Handy–Bessis bounds for the potential 3/r + r² (three dimensions, ℓ = 0)

A particle in three dimensions has H = p² + V(r), with V = 3/r + r² and ħ = 2m = 1. Its angular momentum is ℓ = 0. Bound the lowest level of this sector, E₀.

Bounds, including derived ones, are rounded outwards (lower ones down, upper ones up). Widths and widening factors come from the printed numbers, and keep two significant digits.

The reduced radial function u obeys −u″ + Uu = Eu, with U = V, and vanishes at the origin like r. The lowest state has no node, so μₜ = ∫rᵗ Gu dr, with G = r, are the moments of a positive measure. For a test function Gh, (H − E)Gh = GR with
  R = −h″ − 2r⁻¹h′ + (r² + 3r⁻¹ − E)h.
At E = E₀, ∫GRu dr = 0. Taking h = rᵗ gives
  μₜ₊₂ − Eμₜ + 3μₜ₋₁ − t(t + 1)μₜ₋₂ = 0
With μ₀ = 1, in terms of E, μ₁ and μ₋₁,
  μ₂ = E − 3μ₋₁
  μ₃ = −3 + Eμ₁ + 2μ₋₁
  μ₄ = 6 + E² − 3μ₁ − 3Eμ₋₁
  μ₅ = −6E + 12μ₁ + E²μ₁ + 9μ₋₁ + 2Eμ₋₁

Their Hankel matrix must be positive, also when weighted by r⁻¹. For instance,
  μ₂ − μ₁² = E − 3μ₋₁ − μ₁² ≥ 0
  μ₁μ₃ − μ₂² = −E² − 3μ₁ + 6Eμ₋₁ + Eμ₁² + 2μ₁μ₋₁ − 9μ₋₁² ≥ 0
Where that fails, some h has R > 0, which the integral above forbids at E₀. At E = 4.6,
  h = r² − 10r + 26
  h′ = 2r − 10
  h″ = 2
  R = r⁴ − 10r³ + 21.4r² + 49r − 155.6 + 98r⁻¹
R is positive for r > 0, with minimum 0.39 at r ≈ 1.24. As h > 0 too, the local energy E + R/h exceeds E, and E₀ > 4.6 (Barta).
At E = 6.4,
  h = r⁴ − 10r³ + 34r² − 40r + 3.3
  h′ = 4r³ − 30r² + 68r − 40
  h″ = 12r² − 60r + 68
  R = r⁶ − 10r⁵ + 27.6r⁴ + 27r³ − 264.3r² + 478r − 345.12 + 89.9r⁻¹
R is positive for r > 0, with minimum 0.096 at r ≈ 2.11. Here h changes sign at r ≈ 0.0891 and 2.87. Kept only where h < 0, so that hR < 0, the test function is a trial state of energy below E, so E₀ < 6.4.
The table has the best bounds found as more moments are used, each with an exactly checked h. Diagonalization guides the search for E. The interval's width is relative to the first excitation energy in this sector, E₁ − E₀ ≈ 3.70.

moments up to | matrix size | E₀ | width | seconds
r² | 2 | ≥ 3.9 | — | 0.02
r⁴ | 3 | ≥ 4.9 | — | 0.03
r⁶ | 4 | [5.2, 6.27] | 0.29 | 0.03
r⁸ | 5 | [5.74, 6.27] | 0.14 | 0.04
r¹⁰ | 6 | [5.806, 5.91] | 0.028 | 0.05
r¹² | 7 | [5.844, 5.8608] | 0.0045 | 0.06
r¹⁴ | 8 | [5.8549, 5.8596] | 0.0013 | 0.07
r¹⁶ | 9 | [5.8552, 5.85610] | 2.4×10⁻⁴ | 0.09
r²⁰ | 11 | [5.8557611, 5.855786] | 6.7×10⁻⁶ | 0.1
r²⁴ | 13 | [5.85576449, 5.85576508] | 1.6×10⁻⁷ | 0.2

With moments up to r¹⁰: leaving out the matrix weighted by r⁻¹ widens the interval to [−1.4, 11.9], by a factor of 130. Any positive factor may multiply both the measure and the test function, which changes the recursion. With moments up to r¹⁰, and factors scaled to the diagonalized state's size:

factor | E₀ | width
exp(−0.4r) | [5.80, 5.868] | 0.018
exp(−r) | [5.841, 5.885] | 0.012
exp(−3r) | [5.8524, 5.879] | 0.0072
exp(−0.13r²) | [5.839, 5.8584] | 0.0052
exp(−0.3r²) | [5.85540, 5.8564] | 2.7×10⁻⁴
exp(−r²) | ≤ 5.887 | —

With the factor exp(−0.3r²),
  R = −h″ + (1.2r − 2r⁻¹)h′ + (0.64r² + 1.8 + 3r⁻¹ − E)h
  0.64μₜ₊₂ + [0.6(2t + 3) − E]μₜ + 3μₜ₋₁ − t(t + 1)μₜ₋₂ = 0
At E = 5.82,
  h = r⁴ − 5r³ + r² + 16.6r + 11.3
  h′ = 4r³ − 15r² + 2r + 16.6
  h″ = 12r² − 30r + 2
  R = 0.64r⁶ − 3.2r⁵ + 1.42r⁴ + 15.724r³ − 29.388r² + 16.188r − 1.626 + 0.7r⁻¹
R is positive for r > 0, with minimum 0.099 at r ≈ 1.28. Also h > 0, so E₀ > 5.82.
At E = 5.861,
  h = r⁶ − 6r⁵ − 7r⁴ + 90r³ − 29r² − 304.95r − 201.6
  h′ = 6r⁵ − 30r⁴ − 28r³ + 270r² − 58r − 304.95
  h″ = 30r⁴ − 120r³ − 84r² + 540r − 58
  R = 0.64r⁸ − 3.84r⁷ − 1.341r⁶ + 48.966r⁵ − 83.733r⁴ − 77.658r³ + 329.145r² − 294.53805r + 77.8476 + 5.1r⁻¹
R is positive for r > 0, with minimum 0.042 at r ≈ 1.87. Here h changes sign at r ≈ 3.92, so E₀ < 5.861.

moments up to | E₀ with this factor | width | seconds
r² | ≥ 5.1 | — | 0.02
r⁴ | [5.1, 6.02] | 0.25 | 0.03
r⁶ | [5.831, 6.01] | 0.048 | 0.04
r⁸ | [5.845, 5.8598] | 0.0040 | 0.04
r¹⁰ | [5.85540, 5.8564] | 2.7×10⁻⁴ | 0.05
r¹² | [5.855739, 5.855788] | 1.3×10⁻⁵ | 0.06
r¹⁴ | [5.8557616, 5.8557655] | 1.1×10⁻⁶ | 0.07
r¹⁶ | [5.85576475, 5.85576504] | 7.8×10⁻⁸ | 0.09

Let E* be the lowest level for ℓ = 1. With test functions r² exp(−0.3r²) h,
  R = −h″ + (1.2r − 4r⁻¹)h′ + (0.64r² + 3 + 3r⁻¹ − E)h
  0.64μₜ₊₂ + [0.6(2t + 5) − E]μₜ + 3μₜ₋₁ − t(t + 3)μₜ₋₂ = 0
  μ₂ = (−75 + 25E − 75μ₋₁)/16
  μ₃ = (−75 − 105μ₁ + 25Eμ₁ + 100μ₋₁)/16
  μ₄ = (14125 − 5250E + 625E² − 1200μ₁ + 10125μ₋₁ − 1875Eμ₋₁)/256
At E = 7.04,
  h = r⁴ − 33r² + 59r + 83
  h′ = 4r³ − 66r + 59
  h″ = 12r² − 66
  R = 0.64r⁶ − 20.36r⁴ + 40.76r³ + 79.24r² − 266.56r + 171.68 + 13r⁻¹
R is positive for r > 0, with minimum 0.40 at r ≈ 1.57. Also h > 0, so E* > 7.04.
At E = 7.2,
  h = r⁴ − 16r³ + 87r² − 140r − 50
  h′ = 4r³ − 48r² + 174r − 140
  h″ = 12r² − 96r + 174
  R = 0.64r⁶ − 10.24r⁵ + 56.28r⁴ − 77r³ − 264.6r² + 969r − 1080 + 410r⁻¹
R is positive for r > 0, with minimum 0.79 at r ≈ 2.23. Here h changes sign at r ≈ 3.70, so E* < 7.2.
Moments up to r¹⁶ put E* in [7.11401885, 7.11401906], and E* − E₀ in [1.25825381, 1.25825431].